Josephson array at offset charge 1/5 on the sodalite net: moment bootstrap

On the infinite sodalite net (the corners and edges of space-filling truncated octahedra), each site has a phase θ and an integer charge n = −i∂/∂θ. A site has 4 neighbours. With ν = n − 1/5 and θ_ij = θ_i − θ_j,
H = ½ Σ ν_i² − ¼ Σ_⟨ij⟩ cos θ_ij.
Bound the ground-state energy per site, e.

Bounds and proved ranges are rounded outwards (lower ends down, upper ends up). Gaps come from the rounded bounds.

A first lower bound is an uncertainty relation. Let C + iS = ¼ Σ_j exp i(θ − θ_j) around a site, so that C² + S² ≤ 1. For A = ν − i(0.6)S, A†A ≥ 0 reads ν² ≥ 0.6C − 0.36S². A site's energy is at least ½ν² − ½C ≥ 0.18C² − 0.2C − 0.18, so e ≥ −53/225. Using instead ν² ≥ 0.04 and C ≤ 1 gives −0.48.

Trial states give the upper bounds −0.0720 from a mean-field product with ⟨n⟩ = 0.18 and |⟨exp iθ⟩| = 0.69; −0.0789 from a product of clusters of 4 sites.

The bootstrap works with the moments of a large periodic lattice's ground state, which stays a ground state when averaged over the space group, complex conjugation and the global phase. Let 1 be a neighbour of site 0, with a prime for another such neighbour, and average over the choices. Products are Weyl-ordered. Then
e = ½⟨ν²⟩ − ½⟨cos(θ₀ − θ₁)⟩.
Minimizing this under constraints that the ground state obeys gives a lower bound. For any operators O, the matrix ⟨O†O′⟩ is positive (positivity), and ⟨[H, O]⟩ = 0 (stationarity). As no O can lower the energy, the matrix G(O, O′) = ½⟨O†[H, O′] + O′†[H, O]⟩ is positive too (stability). For example,
⟨[H, ν₀ exp i(θ₀ − θ₁)]⟩ = −1/8 − (3/8)⟨cos(θ₁ − θ₁′)⟩ − ⟨ν₀ν₁ cos(θ₀ − θ₁)⟩ + ⟨ν₀² cos(θ₀ − θ₁)⟩ + (1/8)⟨cos(2θ₀ − 2θ₁)⟩ + (3/8)⟨cos(2θ₀ − θ₁ − θ₁′)⟩ = 0
G(exp(iθ), exp(iθ)) = 1/2 + ⟨ν⟩
G(exp(−iθ), exp(−iθ)) = 1/2 − ⟨ν⟩
G(exp i(θ₀ − θ₁), exp i(θ₀ − θ₁)) = 1

The first rung is positivity for the operators 1, ν₀, and ν_j and exp ±iθ_0j for the 4 neighbours j of site 0. Later rungs add stationarity and stability, which grow with the moments in use, and these groups of operators (not counting any that the first rung has):
phases (15 operators): exp iθ within two steps
far (34 operators): ν and exp iθ_ij on bonds with an end within one step
two-step (32 operators): exp iθ_ik for two-step paths ijk that contain site 0
doubles (44 operators): exp 2iθ_ij on bonds at site 0, and exp ±i(θ_ji + θ_jk) for paths ijk that contain site 0
kicks (52 operators): exp iθ_i times 1, ν_i, ν_j or exp iθ_ij, and adjoints, on the same bonds
currents (16 operators): ν_i exp ±iθ_ij there
integers: ⟨O†N(N − 1)O′⟩ is positive for phase factors O, as N = n₀ or n₀ + n_j is a whole number
Each dual certificate is checked in interval arithmetic. Its residual is controlled by a priori bounds from ⟨ν²⟩ ≤ 1.1, which holds because e is at most the energy of n = 0.

Each row keeps the earlier constraints. Where there was a choice, the first column shows the gap that each candidate would leave, and the best was taken. Gaps to −0.0789 are relative to the best trial state's gain over the state n = 0, which is 0.02 + 0.0789 = 0.0989.
gap if added | added | moments | largest matrix | e ≥ | gap | seconds (other candidates excluded)
– | first rung | 14 | 14 | −0.1888 | 111% | 0.01
phases 111%, far 100%, two-step 85%, doubles 72%, kicks 59%, currents 59%, integers 111%, stationarity 111%, stability 111% | kicks | 48 | 26 | −0.1374 | 59% | 0.05
phases 59%, far 58%, two-step 57%, doubles 59%, currents 59%, integers 56%, stationarity 58%, stability 59% | integers | 76 | 26 | −0.1338 | 56% | 0.1
phases 56%, far 53%, two-step 53%, doubles 55%, currents 53%, stationarity 55%, stability 56% | two-step | 216 | 46 | −0.1310 | 53% | 0.2
phases 51%, far 50%, doubles 51%, currents 42%, stationarity 52%, stability 53% | currents | 234 | 62 | −0.1204 | 42% | 0.2
phases 42%, far 38%, doubles 38%, stationarity 40%, stability 42% | far | 342 | 96 | −0.1161 | 38% | 0.6
phases 38%, doubles 35%, stationarity 35%, stability 38% | doubles | 548 | 140 | −0.1131 | 35% | 1
phases 35%, stationarity 33%, stability 35% | stationarity | 548 | 140 | −0.1116 | 33% | 1
phases 33%, stability 33% | phases | 548 | 140 | −0.1116 | 33% | 1
– | stability | 597 | 140 | −0.1116 | 33% | 1
The last rung has 36 stationarity equations. Its gap is 44% without currents, 37% without far, 37% without integers, 36% without two-step, 35% without doubles, 35% without stationarity and still 33% without any one of kicks, phases or stability.

Some optimal moments of the first and last rungs follow. They are uncertified, and quantities at an optimum use their unrounded values. Extremizing a moment on the last rung, with the energy held below the best trial state's, proves a range for it. A dash marks a first-rung moment that isn't in e.
moment | first rung | last rung | proved range
⟨ν⟩ | – | −0.05 | −0.20 to 0.19
⟨ν²⟩ | 0.19 | 0.29 | 0.18 to 0.44
⟨cos(θ₀ − θ₁)⟩ | 0.57 | 0.52 | 0.34 to 0.60
⟨ν₀ν₁⟩ | – | −0.05 | −0.15 to 0.03
⟨cos(2θ₀ − 2θ₁)⟩ | – | 0.07 | −0.02 to 0.13
The bounds leave open whether the mean charge ⟨n⟩ = ⟨ν⟩ + 1/5 is exactly 0. In all, −0.1116 ≤ e ≤ −0.0789. Fitted to the last rung's moments, the operator A ≈ ν₀ + 0.049 − 0.28i Σ_j sin θ_0j + 0.045i Σ_j sin 2θ_0j has ⟨A†A⟩ = 0.0091 before rounding, against 0.29 for its first term alone, so its square is a nearly tight constraint.

With kicks, integers, two-step, currents and far added, at other Josephson couplings:
factor | e ≥ | trial state's e | ⟨ν⟩
1/4 | 0.01526 | 0.01615 | −0.204 to −0.187
1/2 | −0.009 | 0.006 | −0.25 to 0.02
2 | −0.415 | −0.366 | −0.32 to 0.31
4 | −1.132 | −1.079 | −0.33 to 0.33